3 fermions (2 up, 1 down) with linear attraction and Coulomb repulsion in 3D

In the 3D continuum (ħ = 1), 3 fermions (2 up, 1 down) have H = Σ pᵢ²/2 + Σ (1/(4rᵢⱼ) + rᵢⱼ), with 3 pairs. Bound the lowest energy E at zero total momentum.

Final and intermediate bounds are rounded outwards (lower ones down, upper ones up), with their coefficients rounded in the safe direction. Gaps come from the printed numbers.

1. Hall and Post's identity. At zero total momentum Σ pᵢ² = Σ (pᵢ − pⱼ)²/3, so H is 2/3 of a sum over pairs of h = −∇² + 3/(8r) + 3r/2. Total spin at least 1/2 makes at least 3·3·1/8 + 3/8 = 3/2 of the 3 pairs triplets on average, and those are odd in r. Odd levels lie higher, so that least number is the worst case.

2. A Coulomb envelope. Positive powers of r are convex in 1/r, so they lie above their tangents, and −∇² − g/r ≥ −g²/(2ℓ + 2)² at angular momentum ℓ.
Touching at r = 1.2, h ≥ −∇² + 3.6 − 1.785/r ≥ 3.6 − 1.785²/4 ≥ 2.8034 for even pairs.
Touching at r = 1.8, h ≥ −∇² + 5.4 − 4.485/r ≥ 5.4 − 4.485²/16 ≥ 4.1427 for odd pairs.
So E ≥ 2.8034 + 4.1427 ≥ 6.946.

3. Local energies. If φu > 0 and Q = r(h − ε)(φu)/φ ≥ 0, then h ≥ ε at that angular momentum, by Barta's inequality. The polynomial u is the series solution of Q = 0, cut off and rounded down.
Even pairs are lowest at ℓ = 0.
ε = 3.0, φ = exp(−1.3r): Q = −ru″ − (2 − 2.6r)u′ + (2.975 − 4.69r + 1.5r²)u.
Then u = 1 + 1.4r gives Q ≥ 0.175 + 3.11r − 5.07r² + 2.1r³ ≥ 0, as 5.07² ≤ 4·3.11·2.1.
ε = 3.22, φ = exp(−1.8r): Q = −ru″ − (2 − 3.6r)u′ + (3.975 − 6.46r + 1.5r²)u.
Then u = 1 + 1.98r + 1.42r² gives Q ≥ 0.015 + 0.0185r + 4.577r² − 6.204r³ + 2.13r⁴ ≥ 0, as 6.204² ≤ 4·4.577·2.13.
ε = 3.30, φ = exp(−2.1r): Q = −ru″ − (2 − 4.2r)u′ + (4.575 − 7.71r + 1.5r²)u.
Then u = 1 + 2.28r + 2.04r² + 0.865r³ gives Q ≥ 0.015 + 0.057r + 0.0102r² + 2.547r³ − 3.610r⁴ + 1.297r⁵ ≥ 0, as 3.610² ≤ 4·2.547·1.297.
Odd pairs are lowest at ℓ = 1.
ε = 4.2, φ = r·exp(−1.4r): Q = −ru″ − (4 − 2.8r)u′ + (5.975 − 6.16r + 1.5r²)u.
Then u = 1 + 1.4r gives Q ≥ 0.375 + 6.12r − 7.13r² + 2.1r³ ≥ 0, as 7.13² ≤ 4·6.12·2.1.
ε = 4.37, φ = r·exp(−1.8r): Q = −ru″ − (4 − 3.6r)u′ + (7.575 − 7.61r + 1.5r²)u.
Then u = 1 + 1.89r + 1.35r² gives Q ≥ 0.015 + 0.01075r + 7.063r² − 7.439r³ + 2.025r⁴ ≥ 0, as 7.439² ≤ 4·7.063·2.025.
ε = 4.48, φ = r·exp(−2.1r): Q = −ru″ − (4 − 4.2r)u′ + (8.775 − 8.89r + 1.5r²)u.
Then u = 1 + 2.19r + 1.95r² + 0.862r³ gives Q ≥ 0.015 + 0.02525r + 0.00615r² + 4.374r³ − 4.739r⁴ + 1.293r⁵ ≥ 0, as 4.739² ≤ 4·4.374·1.293.
The first polynomials give E ≥ 3.0 + 4.2 = 7.2, and the last E ≥ 3.30 + 4.48 = 7.78.

4. A trial state. Fill the unit oscillator's orbitals, labelled by Cartesian quanta: (0,0,0) (1,0,0) for spin up; (0,0,0) for spin down. The pair distribution follows from the form factors ⟨a|e^(ik·r)|b⟩, quoted without e^(−x/2), where x = k²/2. Each mode contributes the Laguerre polynomial Lₙ(y) on the diagonal, and the squared modulus (m!/n!)y^(n−m)[Lₘ^(n−m)(y)]² between m < n quanta, with y half the square of that component of k. The squared form factors between different orbitals average to x/3 for (0,0,0)(1,0,0).
Averaged over directions, the square of the diagonal form factors' sum is 9 − 2x + x²/5.
Exchange removes the sum of all squared moduli, 2 + x²/5 (spin up) and 1 (spin down).
Halving the rest, Σ⟨e^(ik·rᵢⱼ)⟩ = (3 − x)e^(−x). By Fourier transformation, xʲe^(−x) adds to ⟨rˢ⟩ the Gaussian's value times (−s/2)(1 − s/2)…(j − 1 − s/2).
In Σ⟨1/rᵢⱼ⟩ the powers of x count as 1, 1/2 times √(2/π), which gives (3 − 1/2)·√(2/π) ≤ 1.9948.
In Σ⟨rᵢⱼ⟩ the powers of x count as 1, −1/2 times 2√(2/π), which gives (3 + 1/2)·2√(2/π) ≤ 5.5852.
No particle can lose a quantum, so the centre of mass is in its ground state, and the relative motion has the oscillator energy 1 + 3 = 4, half of it kinetic.

5. The upper bound. Stretching that state by t gives ⟨H⟩ ≤ 2/t² + 0.4987/t + 5.5852t. At t = 0.93, E ≤ 8.043.

Result: 7.78 ≤ E ≤ 8.043. Relative to the trial state's kinetic energy, 2/0.93² ≈ 2.31, the gaps are 47.5% (Coulomb envelope), 36.5% (first polynomial) and 11.4% (last polynomial). The pair's numerical solution, which guided each ε, would give 8.031 (uncertified).